O(6) quantum rotors on the nbo net

Each site of the infinite nbo net (the face and edge centres of a cubic lattice, with square-planar bonds) has a unit vector n with 6 components, whose squared angular momentum L² has levels l(l + 4). A site has 4 neighbours.
H = ½ Σ L_i² − 3 Σ_⟨ij⟩ n_i·n_j.
Bound the ground-state energy per site, e.

Bounds are rounded outwards (lower ones down, upper ones up). Gaps come from the printed bounds.

Write the coupling as −6n·γn, where the matrix γ has 1/4 on bonds. Then −1 ≤ γ ≤ 1, and dropping L² gives e ≥ −6. Next give each bond the share |γ_ij| of its ends' kinetic energy. Its ground state is rotation invariant, and there it is |γ_ij| times the pendulum L² − 12 cos θ, with cos θ = n_i·n_j, which is tridiagonal on the zonal harmonics C_l, since cos θ C_l = ((l + 4)C_(l+1) + l C_(l−1))/(2l + 4). Its off-diagonal entries are negative, so putting any positive numbers in place of the C_l bounds it by the least ratio of a row's value to its C_l. Successive ratios C_l/C_(l−1) = 0.305, 0.21, 0.152, 0.115, 0.105, 1, 1, … give at least −3.66. The shares add up to ½ per site, so e ≥ −1.830.

Completing a square gives L_i² ≥ div F_i − F_i² for any tangent field F_i. For a matrix B = b(γ), let F_i be the part of (Bn)_i tangent to the sphere, and s = n_i·(Bn)_i. Then L_i² ≥ 5(B_ii − s) + s² − (Bn)_i², and s² − 5s ≥ −25/4. What is left of H is a quadratic form in unit vectors, which its extreme eigenvalue bounds, so
e ≥ (5/2) tr b − 25/8 − ½ max(b² + 12γ),
with the trace taken per site and the maximum over −1 ≤ γ ≤ 1. Closed walks give tr γ² = 4/4² = 1/4, tr γ⁴ = 28/4⁴ and tr γ⁶ = 248/4⁶, while tr γ = tr γ³ = tr γ⁵ = 0.
b = 3.41 − 1.76γ has tr b = 3.41 and b² + 12γ = 11.6281 − 0.0032γ + 3.0976γ² ≤ 14.729, so e ≥ −1.965.
b = 3.58 − 1.86γ − 0.72γ² has tr b = 3.4 and b² + 12γ = 12.8164 − 1.3176γ − 1.6956γ² + 2.6784γ³ + 0.5184γ⁴ ≤ 13.001, so e ≥ −1.126.
b = 3.54 − 1.69γ − 0.7γ² − 0.42γ³ has tr b = 3.365 and b² + 12γ = 12.5316 + 0.0348γ − 2.0999γ² − 0.6076γ³ + 1.9096γ⁴ + 0.588γ⁵ + 0.1764γ⁶ ≤ 12.533, so e ≥ −0.979.
The spherical model's b = √(12 − 12γ) has tr b ≥ 3.3321 by Gauss quadrature, so e ≥ −0.795, which is the spin-wave energy less 25/8.

From above, independent rotors with |ψ|² = exp(κ cos θ) have ⟨cos θ⟩ = m(κ) = I₃(κ)/I₂(κ) and energy (5/8)κm − 6m². At κ = 3.8, m = 0.5031 and e ≤ −0.323. Let h = 12γn. The Jastrow state |ψ|² = exp(½β Σ n·h) has, by parts, the energy ((5/8)β − ½)⟨n·h⟩. Take β = 0.31. Given the neighbours, n·h has the mean |h|m(β|h|). As m(x)/x falls, |h| ≤ 12, and ⟨h²⟩ ≥ 36 by Griffiths' inequality, ⟨n·h⟩ ≥ 3m(3.72) ≥ 1.488, and e ≤ −0.455. Let |ψ|² be the distribution of the directions of Gaussian vectors, each component with covariance R = (12 + 0.36 − 12γ)^(−1/2), plus 0.02 in every entry. Their correlation ρ ≥ 0.21115 across bonds gives ⟨n_i·n_j⟩ = (75π/256)ρ ₂F₁(½, ½; 4; ρ²) ≥ 0.19488. The kinetic energy is ⅛ of the Fisher information under rotations, which forgetting the lengths can't raise. So it is at most (15/4)(R_ii (R⁻¹)_ii − 1) ≤ 0.65101, and e ≤ 0.65101 − 6 × 0.19488 ≤ −0.518.

The table collects the lower bounds, by the degree of b. Gaps to −0.518 are relative to the best trial state's |e|, 0.518.
method | e ≥ | gap | seconds
single bonds | −1.830 | 253% | –
degree 1 | −1.965 | 279% | 0.005
degree 2 | −1.126 | 117% | 0.02
degree 3 | −0.979 | 89% | 0.008
degree 5 | −0.842 | 63% | 0.02
degree 8 | −0.807 | 56% | 0.05
square root | −0.795 | 53% | 0.1
So −0.795 ≤ e ≤ −0.518. Second-order perturbation theory gives −(2 × 9)/30 ≈ −0.600, which isn't excluded. Spin waves give −6 + 5/2 × 3.332 ≈ 2.33, above a trial state.

With the coupling scaled, and the better lower bound's gap relative to the size of the upper bound:
factor | e ≥ (bonds) | e ≥ (square root) | e ≤ | state | gap
1/8 | −0.03728 | −0.01125 | −0.00930 | Jastrow | 21%
1/4 | −0.1462 | −0.0450 | −0.0364 | Jastrow | 24%
1/2 | −0.546 | −0.180 | −0.135 | Jastrow | 33%
2 | −5.34 | −3.35 | −2.65 | product | 26%
4 | −13.77 | −10.47 | −9.54 | product | 9.7%
16 | −73.58 | −65.81 | −64.19 | product | 2.5%